Ground-state bootstrap of a soft mode with two components

On the whole of ℝ², with ħ = 1, H = ½(p_x² + p_y²) + V and
  V = 0.5(x² + y²) + (x² + y²)² + 2x²y² + 2(x + y) + x.
Bound the ground energy E₀ on both sides.

Bounds, including derived ones, are rounded outwards (lower ones down, upper ones up). Widths and growth factors come from the printed numbers, and keep two significant digits.

Expanded, V = x⁴ + 4x²y² + y⁴ + 0.5x² + 0.5y² + 3x + 2y. The partial derivatives of V are
  V_x = 4x³ + 8xy² + x + 3
  V_y = 8x²y + 4y³ + y + 2
Stationarity, ⟨[H, O]⟩ = 0, gives
  O = xp_x: ⟨p_x²⟩ = 4⟨x⁴⟩ + 8⟨x²y²⟩ + ⟨x²⟩ + 3⟨x⟩
  O = yp_y: ⟨p_y²⟩ = 8⟨x²y²⟩ + 4⟨y⁴⟩ + ⟨y²⟩ + 2⟨y⟩
  O = p_x: 4⟨x³⟩ + 8⟨xy²⟩ + ⟨x⟩ + 3 = 0
  O = p_y: 8⟨x²y⟩ + 4⟨y³⟩ + ⟨y⟩ + 2 = 0
So E₀ = ⟨ε⟩, with ε = 3x⁴ + 12x²y² + 3y⁴ + x² + y² + 4.5x + 3y.

Every state has ⟨O†O⟩ ≥ 0, and the ground state also has ⟨O†[H, O]⟩ ≥ 0, as O cannot lower its energy. For O = ∂_x + W, with a polynomial W, these are ⟨P⟩ ≥ 0 and ⟨N⟩ ≥ 0, where
  P = xV_x + W² − W_x, N = ½V_xx − 2WV_x + 0.5|∇W|², and likewise in the other variables.

From below:
  O = ∂_x + 1.2 + 1.6x − 0.15y − 0.67x² − 0.37xy − 0.67y²: P₁ = 4.4489x⁴ + 0.4958x³y + 9.0347x²y² + 0.4958xy³ + 0.4489y⁴ − 2.144x³ − 0.983x²y − 2.033xy² + 0.201y³ + 1.952x² − 1.368xy − 1.5855y² + 8.18x + 0.01y − 0.16
  O = ∂_y + 0.82 − 0.14x + 1.7y − 0.39x² − 0.71xy − 0.39y²: P₂ = 0.1521x⁴ + 0.5538x³y + 8.8083x²y² + 0.5538xy³ + 4.1521y⁴ + 0.1092x³ − 1.1272x²y − 2.3048xy² − 1.326y³ − 0.62x² − 1.6404xy + 3.2504y² + 0.4804x + 5.568y − 1.0276
  ε − 0.5P₁ − 0.5P₂ = 0.6995x⁴ − 0.5248x³y + 3.0785x²y² − 0.5248xy³ + 0.6995y⁴ + 1.0174x³ + 1.0551x²y + 2.1689xy² + 0.5625y³ + 0.334x² + 1.5042xy + 0.16755y² + 0.1698x + 0.211y + 0.5938
This equals 0.41 + vᵀGv, where the positive pivots of G's Gaussian elimination show that it is a sum of squares:
  v = (y², xy, x², y, x, 1), G = [0.6995, −0.2624, 0.57, 0.28125, 0.3, −0.21; −0.2624, 1.9385, −0.2624, 0.78445, 0.34, 0.41; 0.57, −0.2624, 0.6995, 0.18755, 0.5087, −0.14; 0.28125, 0.78445, 0.18755, 0.58755, 0.3421, 0.1055; 0.3, 0.34, 0.5087, 0.3421, 0.614, 0.0849; −0.21, 0.41, −0.14, 0.1055, 0.0849, 0.1838], pivots ≈ 0.70, 1.8, 0.23, 0.043, 0.034, 0.0063
Hence E₀ ≥ 0.41.

From above:
  O = ∂_x + 3.3x + 0.1y: N₃ = −26.4x⁴ − 0.8x³y − 52.8x²y² − 1.6xy³ − 0.6x² − 0.2xy + 4y² − 19.8x − 0.6y + 5.95
  O = ∂_y + 0.1x + 3.2y: N₄ = −1.6x³y − 51.2x²y² − 0.8xy³ − 25.6y⁴ + 4x² − 0.2xy − 0.4y² − 0.4x − 12.8y + 5.625
  −ε − 0.17N₃ − 0.17N₄ + 0.31V_x + 0.19V_y = 1.488x⁴ + 0.408x³y + 5.68x²y² + 0.408xy³ + 1.352y⁴ + 1.24x³ + 1.52x²y + 2.48xy² + 0.76y³ − 1.578x² + 0.068xy − 1.612y² − 0.756x − 0.532y − 0.65775
This equals −1.33 + vᵀGv:
  v = (y², xy, x², y, x, 1), G = [1.352, 0.204, 1.38, 0.38, 0.555, −0.932; 0.204, 2.92, 0.204, 0.685, 0.38, −0.181; 1.38, 0.204, 1.488, 0.38, 0.62, −0.955; 0.38, 0.685, 0.38, 0.252, 0.215, −0.266; 0.555, 0.38, 0.62, 0.215, 0.332, −0.378; −0.932, −0.181, −0.955, −0.266, −0.378, 0.67225], pivots ≈ 1.4, 2.9, 0.079, 0.0082, 0.037, 0.023
Hence E₀ ≤ 1.33.

Give weight 1 to x and y and weight 2 to each momentum. Both conditions, for all O up to a total weight, and stationarity, for products of two such O, form a semidefinite program in the moments. Its least and greatest ⟨H⟩ bound E₀, and its duals are checked exactly. The width between the bounds is relative to the zero-point energy, E₀ − min V ≈ 2.67.

constraints | free moments | lower | upper | width | seconds
⟨V⟩ with position moments only | 14 | −2.0023 | none | — | 0.01
weight 2, without ⟨O†[H, O]⟩ ≥ 0 | 11 | 0.46 | none | — | 0.02
weight 2 (8 operators) | 17 | 0.46 | 1.16 | 0.26 | 0.04
weight 3 (16 operators) | 35 | 0.6626 | 0.682 | 0.0073 | 0.1
weight 4 (30 operators) | 52 | 0.666571 | 0.66692 | 1.3×10⁻⁴ | 0.4
weight 5 (50 operators) | 85 | 0.66658855 | 0.66658870 | 5.6×10⁻⁸ | 2

Trial states give E₀ ≤ 0.713 (Hartree product) and E₀ ≤ 0.66658857 (44 oscillator states a variable). The bootstrap's upper bound passes the first at weight 3.

With constraints left out at weight 4, each bound's distance from the opposite end of the best interval, [0.66658855, 0.66658857], grows by the factor in brackets:

restriction | lower | upper
momenta appear in no product | 0.655 (×660) | 1.14 (×1400)
⟨O†O⟩ only without momenta | 0.51 (×8900) | 0.713 (×140)
⟨O†O⟩ only to weight 3 | 0.6655 (×62) | 0.6708 (×13)
no O of weight 4 acts on x | 0.6652 (×79) | 0.678 (×34)
no O of weight 4 acts on y | 0.6654 (×68) | 0.678 (×34)

The same constraints bound other means. The further columns are uncertified.

mean of | certified at weight 4 | a loose optimum at weight 2, without ⟨O†[H, O]⟩ ≥ 0 | Hartree product state
x | [−0.49373, −0.49349] | −0.46 | −0.49
y | [−0.31136, −0.31113] | −0.31 | −0.29
x² | [0.42974, 0.42991] | 0.43 | 0.42
y² | [0.28835, 0.28853] | 0.32 | 0.27
xy | [0.13159, 0.13175] | 0.10 | 0.14
x⁴ | [0.41030, 0.41057] | 0.41 | 0.38
p_x² | [1.39842, 1.39914] | 1.21 | 1.40

The covariance of x and y is in [−0.02214, −0.02178], so they are anticorrelated. The variance of x is at least 0.185, so the dipole sum rule makes its polarizability at least 4 × 0.185² ≥ 0.136. The harmonic approximation min V + ½Σω, with min V ≈ −2.0022 and ω ≈ 1.845, 3.420, gives 0.6303, which is provably too low.